How strongly can an electron–hole liquid bind?

Electrons of charge −1 and principal masses 1, 1 and 5 neutralize holes of charge 1 and principal masses 2, 2 and 6, in three dimensions, with Coulomb forces, in Hartree units. Both are fermions, whose numbers of flavours (spins and valleys, electrons first) are (1, 2), (2, 4), (6, 2), (8, 1) or (12, 4). We bound e, the least energy per hole over all numbers of particles.

The ratios of lower to upper bounds come from the printed numbers, and are rounded up.

Freeze one species, and let the other, with ν flavours and density ρ, move among them. By the Lieb–Thirring inequality its kinetic energy is at least K∫ρ^(5/3), with K = 0.3(6π²/(1.456ν))^(2/3)/m, where the geometric mean mass m is 1.71 for electrons and 2.885 for holes. Each step is rounded to the safe side.

Baxter's inequality bounds the whole Coulomb energy by −pΣ1/Dᵢ, Dᵢ being a moving particle's distance to the nearest frozen one, and p = 3. Add and subtract μ for each moving particle. Minimizing over ρ, the well (p/r − μ)₊ around each frozen particle costs at most w/√μ, with w = (π²/2)(0.6/K)^(3/2)p³. So e ≥ −μ − w/√μ.

Flavours | (1, 2) | (2, 4) | (6, 2) | (8, 1) | (12, 4)
electrons move: K | 2.074 | 1.307 | 0.6283 | 0.5187 | 0.3958
w | 20.74 | 41.45 | 124.4 | 165.8 | 248.7
best μ | 4.76 | 7.55 | 15.7 | 19.0 | 24.9
e ≥ | −14.3 | −22.7 | −47.1 | −57.1 | −74.8
holes move: K | 0.7747 | 0.4880 | 0.7747 | 1.229 | 0.4880
w | 90.82 | 181.7 | 90.82 | 45.45 | 181.7
best μ | 12.7 | 20.2 | 12.7 | 8.02 | 20.2
e ≥ | −38.2 | −60.7 | −38.2 | −24.1 | −60.7

Thomas–Fermi theory keeps the screening. By Teller's theorem its molecules lie above their separate atoms. For an atom of charge z, any screened potential zχ(br)/r with χ(0) = 1 gives E ≥ −1.6π(0.6/K)^(3/2)z^(5/2)I/√b − z²bJ/2, with I = ∫χ^(5/2)dy/√y and J = ∫χ′²dy. The best b turns that into −cz^(7/3)/K.

χ(y) | I, a Beta function | J | c ≤
(1 − y), cut at 1 | B(1/2, 7/2) = 0.9817 | 1 | 2.609
(1 − y)⁸, cut at 1 | B(1/2, 21) = 0.3891 | 64/15 | 2.283
(1 + y)^(−1) | B(1/2, 2) = 1.3333 | 1/3 | 2.219
(1 + y)^(−4) | B(1/2, 19/2) = 0.5827 | 16/9 | 2.232

By the Lieb–Oxford inequality, exchange and correlation gain at most 1.64∫ρ^(4/3). A share x of the kinetic energy caps that at 1.64²/(4xK) for each moving particle. So e ≥ −a/(1 − x) − s/x, which at best is −(√a + √s)², with the atoms' a = 2.219/K and s = 0.6724/K. Finally, split H = (T₁ + θV) + (T₂ + (1 − θ)V) to use both kinetic energies. Bounds −A and −B go with the coupling's square, so e ≥ −θ²A − (1 − θ)²B, or −AB/(A + B) at best.

Flavours | (1, 2) | (2, 4) | (6, 2) | (8, 1) | (12, 4)
electrons move: a | 1.070 | 1.698 | 3.532 | 4.279 | 5.607
s | 0.3243 | 0.5145 | 1.071 | 1.297 | 1.699
e ≥ | −2.58 | −4.09 | −8.50 | −10.3 | −13.5
holes move: a | 2.865 | 4.548 | 2.865 | 1.806 | 4.548
s | 0.8680 | 1.378 | 0.8680 | 0.5472 | 1.378
e ≥ | −6.89 | −11.0 | −6.89 | −4.35 | −11.0
electrons' θ, by Teller | 0.73 | 0.73 | 0.45 | 0.30 | 0.45
e ≥, both, by Baxter | −10.5 | −16.6 | −21.1 | −17.0 | −33.6
e ≥, both, by Teller | −1.88 | −2.99 | −3.81 | −3.06 | −6.07

From above, distant excitons with a spherical 1s orbital and the direction-averaged reduced mass 90/101 give e ≤ −0.4455. Fermi seas at hole density n give tn^(2/3) − un^(1/3), or −u²/(4t) at best.

Flavours | (1, 2) | (2, 4) | (6, 2) | (8, 1) | (12, 4)
t, kinetic | 3.661 | 2.307 | 1.803 | 2.247 | 1.136
u, exchange | 1.600 | 1.270 | 1.204 | 1.346 | 0.9558
e ≤, seas | −0.174 | −0.174 | −0.201 | −0.201 | −0.201
best lower/best upper | 4.22 | 6.72 | 8.56 | 6.87 | 13.7

So the matter is stable, and its binding is known to within a factor that runs from 4.22 to 13.7.